Two atoms in a one-dimensional trap with a point barrier

Atoms A and B of masses 2 and 1 move on a continuous line, each in a harmonic trap with ħ = ω = 1, at whose centre sits a fixed point barrier C. Pairs repel by gδ(x − x′), with g(AB) = 10, g(AC) = 0.5 and g(BC) = 1. E is the lowest level of even parity.

Bounds are rounded outwards (lower ones down, upper ones up). Gaps come from the printed numbers.

In mass-scaled coordinates this is a plane oscillator, where a pair of reduced mass μ makes a δ line of strength γ = g√μ: 10√(2/3) = 8.1650 for AB, 0.5√2 = 0.70711 for AC and 1√1 = 1.0000 for BC. Each ordering fills a wedge of angle φ, with cos²φ = (2/3) × 2/2² = 1/3 (54.736°) for BAC, cos²φ = (2/3) × 1/1² = 2/3 (35.264°) for ABC and φ = 90° for ACB. Free levels are 1, 3, 3, 3, 5, 5, 5, 5, …, and hard cores on all three pairs give 1 + 180°/90.000° in ACB, so 1 ≤ E ≤ 3.

In the free state with (0, 0) quanta along and across AB, √π V = 8.1650 + 0.70711 + 1.0000 ≈ 9.872, so first order estimates 1 + 9.872/√π = 6.570, beyond even the hard-core value.

Weinstein weakens each line by letting it act on only n Hermite modes. With G their free resolvent, each negative eigenvalue of 1/γ + G(ε) is a level lifted above ε. Take ε = 2.12 and the mode exp(−x²/2), which leaves 1.62 for the motion across. On one line G = Γ(−0.56)/2Γ(−0.06) = 0.1039. Between lines √π G = Σⱼ C(2j, j) 4⁻ʲ cos²ʲφ/(2j + 1 − ε):
AB and AC: −1/1.12 + (1/6)/0.88 + (1/24)/2.88 + (5/432)/4.88 + (35/10368)/6.88 + …, so the whole series gives G = −0.3870
AB and BC: −1/1.12 + (1/3)/0.88 + (1/6)/2.88 + (5/54)/4.88 + (35/648)/6.88 + …, so G = −0.2380
AC and BC: −1/1.12, so G = −0.5037.
On AB, AC and BC, 1/γ + G = [[0.1225 + 0.1039, −0.3870, −0.2380], [−0.3870, 1.4142 + 0.1039, −0.5037], [−0.2380, −0.5037, 1.0000 + 0.1039]], with eigenvalues −0.012, 0.981 and 1.88. Of one free level under 2.12, none can stay, so E ≥ 2.12. At 2.17, [[0.269, −0.359, −0.203], [−0.359, 1.561, −0.482], [−0.203, −0.482, 1.147]] lifts zero of one, too few.

Rayleigh–Ritz with polynomials in each wedge's polar coordinates gives upper bounds. Gaps are relative to the shift from 1, about 1.26.
n | trial functions | lower | upper | gap | time
1 | 7 | 2.12 | 2.29 | 13% | 0.11 s
2 | 19 | 2.247 | 2.264 | 1.3% | 0.13 s
4 | 61 | 2.2590 | 2.2622 | 0.25% | 0.17 s
8 | 127 | 2.26131 | 2.26216 | 0.067% | 0.26 s
16 | 271 | 2.26189 | 2.26216 | 0.021% | 0.59 s
32 | 433 | 2.262066 | 2.262151 | 0.0067% | 1.6 s
So 2.262066 ≤ E ≤ 2.262151. Eight modes give 1.699 without AB (whose trial ⟨V⟩ is 0.069), 2.012 without AC (whose trial ⟨V⟩ is 0.172) and 2.068 without BC (whose trial ⟨V⟩ is 0.113).

The same methods enclose the other low levels of this symmetry.
level | free | bounds (lower at n = 8) | all cores hard
second | 3 | [3.439298, 3.439308] | 1 + 180°/54.736° ≈ 4.289 in BAC
third | 3 | [4.10038, 4.10118] | 3 + 180°/90.000° ≈ 5.000 in ACB
fourth | 3 | [4.2252, 4.2267] | 1 + 360°/90.000° ≈ 5.000 in ACB
fifth | 5 | [5.192317, 5.192326] | 1 + 180°/35.264° ≈ 6.104 in ABC
sixth | 5 | [5.403726, 5.403749] | 3 + 180°/54.736° ≈ 6.289 in BAC

Scaling all couplings:
g(AB), g(AC), g(BC) | lower at n = 16 | upper
1, 0.05, 0.1 | 1.420735 | 1.420747
5, 0.25, 0.5 | 2.01206 | 2.01223
20, 1, 2 | 2.50035 | 2.50068
100, 5, 10 | 2.86910 | 2.86935